Spectral gap of a quantum tree with eight vertices and seven wires

The wires are AB, CD, CH of length 1; BE, EF, EG of length 2; BC of length 3. The Hamiltonian is −d²/dx², with ψ continuous and outgoing slopes that add up to zero at each vertex, so λ₁ = 0. Bound the gap λ₂. Then enclose the next levels.

Bounds are rounded outwards (lower ones down, upper ones up). Percentages and ratios come from the printed bounds.

Cutting any wire disconnects the graph, so rearrangement compares it only with an interval of the same length 12 (Nicaise): λ₂ ≥ π²/144 ≥ 0.0685.

From above, take ψ linear on each wire, with A = 0, B = 0, C = 10, D = 11, E = −7, F = −9, G = −9, H = 11.

wire | ℓ | ∫ψ′² | ∫ψ | ∫ψ²
AB | 1 | 0 | 0 | 0
BC | 3 | 100/3 | 15 | 100
BE | 2 | 49/2 | −7 | 98/3
CD | 1 | 1 | 21/2 | 331/3
CH | 1 | 1 | 21/2 | 331/3
EF | 2 | 2 | −16 | 386/3
EG | 2 | 2 | −16 | 386/3
all | 12 | 383/6 | −3 | 1832/3

With its mean removed, λ₂ ≤ (383/6)/(1832/3 − (−3)²/12) = 766/7319 ≤ 0.1047.

On all such functions, ∫ψ′² − 0.102∫ψ² has the diagonal (0.966, 1.629, 2.163, 0.966, 1.296, 0.432, 0.432, 0.966) and the off-diagonals −1.017 for ℓ = 1, −0.534 for ℓ = 2 and −0.3843 for ℓ = 3. Of its pivots 0.966, 0.559, 1.90, 0.421, 0.623, −0.026, 8.04, 0.0089, one is negative, so these functions' gap exceeds 0.102. The rest of a general ψ vanishes at the vertices, adds its energy without a cross term, and costs at least π²/9. By Cauchy–Schwarz, 1/λ₂ ≤ 1/0.102 + 9/π², so λ₂ ≥ 0.09332. Dividing the wires into equal elements, the same two arguments give:

length | nodes | lower | upper | width/upper | time
1 | 13 | 0.1004 | 0.1015 | 1.1% | 1 ms
1/2 | 25 | 0.10058 | 0.10084 | 0.26% | 2 ms
1/4 | 49 | 0.100615 | 0.100681 | 0.066% | 3 ms
1/8 | 97 | 0.100624 | 0.100641 | 0.017% | 7 ms

On a wire of length ℓ, a solution of energy k² is fixed by its end values, which allows an exact count. The number of levels below k² is Σ⌊kℓ/π⌋ plus the number of negative Gaussian pivots of the vertex matrix with diagonal Σ cot kℓ and off-diagonals −1/sin kℓ.

Here every kℓ is below π, so only the pivots count.

k | pivots, A to H | count
0.31721 | 3.05, 1.74, 5.94, 1.32, 1.89, −0.145, 15.5, 9.1×10⁻⁵ | 1
0.31722 | 3.05, 1.74, 5.94, 1.32, 1.89, −0.145, 15.5, −2.0×10⁻⁵ | 2

The count alone gives 0.1006221 ≤ λ₂ ≤ 0.1006286, and its lower bound is 1.5 times the first one. The elements' best lower bound is sharper, so in all 0.100624 ≤ λ₂ ≤ 0.1006286.

The same count encloses the next levels, here beside Friedlander's lower bound (nπ/24)² and the levels ((n − 1)π/12)² of an interval, which are no bound in general.

n | Friedlander | interval | lower | upper
3 | 0.154 | 0.274 | 0.4058 | 0.4060
4 | 0.274 | 0.617 | 0.6168 | 0.6169
5 | 0.428 | 1.10 | 1.385 | 1.386
6 | 0.616 | 1.71 | 1.786 | 1.787
7 | 0.839 | 2.47 | 2.467 | 2.468
8 | 1.09 | 3.36 | 3.258 | 3.259
9 | 1.38 | 4.39 | 3.859 | 3.861
10 | 1.71 | 5.55 | 5.551 | 5.552
11 | 2.07 | 6.85 | 6.272 | 6.273
12 | 2.46 | 8.29 | 7.976 | 7.978